Temple and Schur bounds for Mn₅ as a 5-site fragment of the face-centred cubic lattice

All 5 sites are Mn³⁺ (s = 2). H = Σ J Sᵢ·Sⱼ over 5 bonds (model values, cm⁻¹):
J = 16 on 1–4, 4–5
J = 12 on 1–3, 2–4
J = 10 on 3–4
Bound E(S), the lowest energy of total spin S, and find the ground state's spin.

Bounds are rounded outwards (lower ones down, upper ones up), and the squared elements w and the terms of Schur's sum are rounded up. Errors and differences come from the printed numbers.

With S(…) summing spins, H is H₀ = 12 S₁·S₃ + 12 S(1,2,3,5)·S₄ plus V = 4 S₁·S₄ − 2 S₃·S₄ + 4 S₄·S₅. If S(1,3), S(1,3,5) and S(1,2,3,5) have spins a, b and c, H₀ has Kambe's levels ε = 6 a(a+1) − 6 c(c+1) + 6 S(S+1) − 108. Piece by piece,
  4 S₄·S(1,5) ≥ −4×2×(4 + 1) = −40
  −2 S₃·S₄ ≥ −2×2×2 = −8
So V ≥ −40 − 8 = −48.

By Weyl, a sector's nth level is at least its nth ε − 48; ρ is this bound for n = 2. Its first Kambe state has ⟨H⟩ = η ≥ E, where each bond of V adds J × projection factors × the dot product of the groups it joins. V's squared elements w to other states follow from 6j symbols, and only nonzero ones are listed. Temple gives E ≥ η − Σw/(ρ − η) if η < ρ. The Schur complement gives E ≥ L if L < ρ and Σ w/(ε − 48 − L) ≤ η − L.

S = 4, 64 multiplets: (a, b, c) = (2, 4, 6) at ε = −204, (3, 4, 6) at −168, (3, 5, 6) at −168, (1, 3, 5) at −156, …
  η = −204 + 4×(1/6)×(−14) − 2×(1/6)×(−14) + 4×(1/3)×(−14) = −682/3, between −227.334 and −227.333, and ρ = −216.
  To (3, 4, 6) at −168: w = (4 + 2)²×56/45 = 44.8
  To (3, 5, 6) at −168: w = (4 + 2)²×8/15 = 19.2
  To (1, 3, 5) at −156: w = (4 + 2)²×182/55 < 119.2
  To (2, 3, 5) at −132: w = (4 − 2 − 2×4)²×13/33 < 14.19
  To (2, 4, 5) at −132: w = (4 − 2 + 2×4)²×13/99 < 13.14
  To (3, 3, 5) at −96: w = (4 + 2)²×104/3465 < 1.081
  To (3, 4, 5) at −96: w = (4 + 2)²×104/3465 < 1.081
  To (3, 5, 5) at −96: w = (4 + 2)²×16/3465 < 0.1663
  Temple: E ≥ −227.334 − 212.8583/11.333 ≥ −246.12.
  Schur: L = −235.06 works, as 44.8/19.06 + 19.2/19.06 + 119.2/31.06 + 14.19/55.06 + 13.14/55.06 + 1.081/91.06 + 1.081/91.06 + 0.1663/91.06 ≤ 2.351 + 1.008 + 3.838 + 0.258 + 0.239 + 0.012 + 0.012 + 0.002 = 7.72 ≤ 7.726.

S = 3, 70 multiplets: (a, b, c) = (1, 3, 5) at ε = −204, (2, 3, 5) at −180, (2, 4, 5) at −180, (0, 2, 4) at −156, …
  η = −204 + 4×(1/10)×(−12) − 2×(1/10)×(−12) + 4×(2/5)×(−12) = −225.6, and ρ = −228.
  To (2, 3, 5) at −180: w = (4 + 2)²×378/125 < 108.9
  To (2, 4, 5) at −180: w = (4 + 2)²×126/125 = 36.288
  To (0, 2, 4) at −156: w = (4 + 2)²×44/15 = 105.6
  To (1, 2, 4) at −144: w = (4 − 2 − 2×4)²×11/45 = 8.8
  To (1, 3, 4) at −144: w = (4 − 2 + 4×4)²×11/225 = 15.84
  To (2, 2, 4) at −120: w = (4 + 2)²×11/75 = 5.28
  To (2, 3, 4) at −120: w = (4 + 2)²×77/750 = 3.696
  To (2, 4, 4) at −120: w = (4 + 2)²×3/250 = 0.432
  Temple fails, as η ≥ ρ.
  Schur: L = −240.63 works, as 108.9/12.63 + 36.288/12.63 + 105.6/36.63 + 8.8/48.63 + 15.84/48.63 + 5.28/72.63 + 3.696/72.63 + 0.432/72.63 ≤ 8.623 + 2.874 + 2.883 + 0.181 + 0.326 + 0.073 + 0.051 + 0.006 = 15.017 ≤ 15.03.

S = 5, 51 multiplets: (a, b, c) = (3, 5, 7) at ε = −192, (2, 4, 6) at −144, (4, 5, 7) at −144, (4, 6, 7) at −144, …
  η = −192 + 4×(3/14)×(−16) − 2×(3/14)×(−16) + 4×(2/7)×(−16) = −1520/7, between −217.1429 and −217.1428, and ρ = −192.
  To (2, 4, 6) at −144: w = (4 + 2)²×1800/637 < 101.73
  To (4, 5, 7) at −144: w = (4 + 2)²×64/147 < 15.674
  To (4, 6, 7) at −144: w = (4 + 2)²×32/147 < 7.8368
  To (3, 4, 6) at −108: w = (4 − 2 − 2×4)²×45/91 < 17.803
  To (3, 5, 6) at −108: w = (3×4 − 3×2 + 4×4)²×15/637 < 11.398
  To (4, 4, 6) at −60: w = (4 + 2)²×45/7007 < 0.2312
  To (4, 5, 6) at −60: w = (4 + 2)²×5/637 < 0.28258
  To (4, 6, 6) at −60: w = (4 + 2)²×10/7007 < 0.051378
  Temple: E ≥ −217.1429 − 155.006958/25.1428 ≥ −223.31.
  Schur: L = −221.8 works, as 101.73/29.8 + 15.674/29.8 + 7.8368/29.8 + 17.803/65.8 + 11.398/65.8 + 0.2312/113.8 + 0.28258/113.8 + 0.051378/113.8 ≤ 3.4138 + 0.526 + 0.263 + 0.2706 + 0.1733 + 0.0021 + 0.0025 + 0.0005 = 4.6518 ≤ 4.6571.

S = 2, 65 multiplets: (a, b, c) = (0, 2, 4) at ε = −192, (1, 2, 4) at −180, (1, 3, 4) at −180, (2, 2, 4) at −156, …
  η = −192 + 0 + 0 + 4×(1/2)×(−10) = −212, and ρ = −228.
  To (1, 2, 4) at −180: w = (4 + 2)²×25/3 = 300
  To (1, 3, 4) at −180: w = (4 + 2)²×5/3 = 60
  To (0, 2, 3) at −144: w = 4²×9/7 < 20.58
  To (1, 1, 3) at −132: w = (4 + 2)²×54/35 < 55.55
  To (1, 2, 3) at −132: w = (4 + 2)²×3/7 < 15.43
  To (1, 3, 3) at −132: w = (4 + 2)²×1/35 < 1.029
  Temple fails, as η ≥ ρ.
  Schur: L = −241.1 works, as 300/13.1 + 60/13.1 + 20.58/49.1 + 55.55/61.1 + 15.43/61.1 + 1.029/61.1 ≤ 22.901 + 4.581 + 0.42 + 0.91 + 0.253 + 0.017 = 29.082 ≤ 29.1. Weyl's −240 is better.

Diagonalization certifies −231.5209 ≤ E(4) ≤ −231.5208. Errors from that upper end, relative to η − E ≈ −227.333 + 231.5208 = 4.1878, with Schur and Ritz keeping the lowest Kambe states exactly:
  Weyl: ≥ −252 (489%)
  Temple: ≥ −246.12 (349%)
  1 state: ≥ −235.06 (85%), ≤ −227.333 (100%)
  3 states: ≥ −233.56 (49%), ≤ −228.99 (60%)
  6 states: ≥ −231.587 (1.6%), ≤ −231.37 (3.6%)
  9 states: ≥ −231.577 (1.3%), ≤ −231.39 (3.1%)
  18 states: ≥ −231.5219 (0.026%), ≤ −231.5178 (0.072%)
Second-order perturbation theory, −227.333 − 44.8/36 − 19.2/36 − 119.2/48 − 14.19/72 − 13.14/72 − 1.081/108 − 1.081/108 − 0.1663/108 ≈ −232.00, is too low by 11% of η − E.

For other spins Weyl gives E(1) ≥ −216 from (0, 2, 3), E(6) ≥ −216 from (4, 6, 8), E(0) ≥ −192 from (0, 2, 2), and no less for the rest. That leaves S = 2, 3 and 4 open. With every sector diagonalized, E(3) ≤ −233.083 and any other spin has E ≥ −231.5209, so 3 is lowest, by at least 1.5621 cm⁻¹.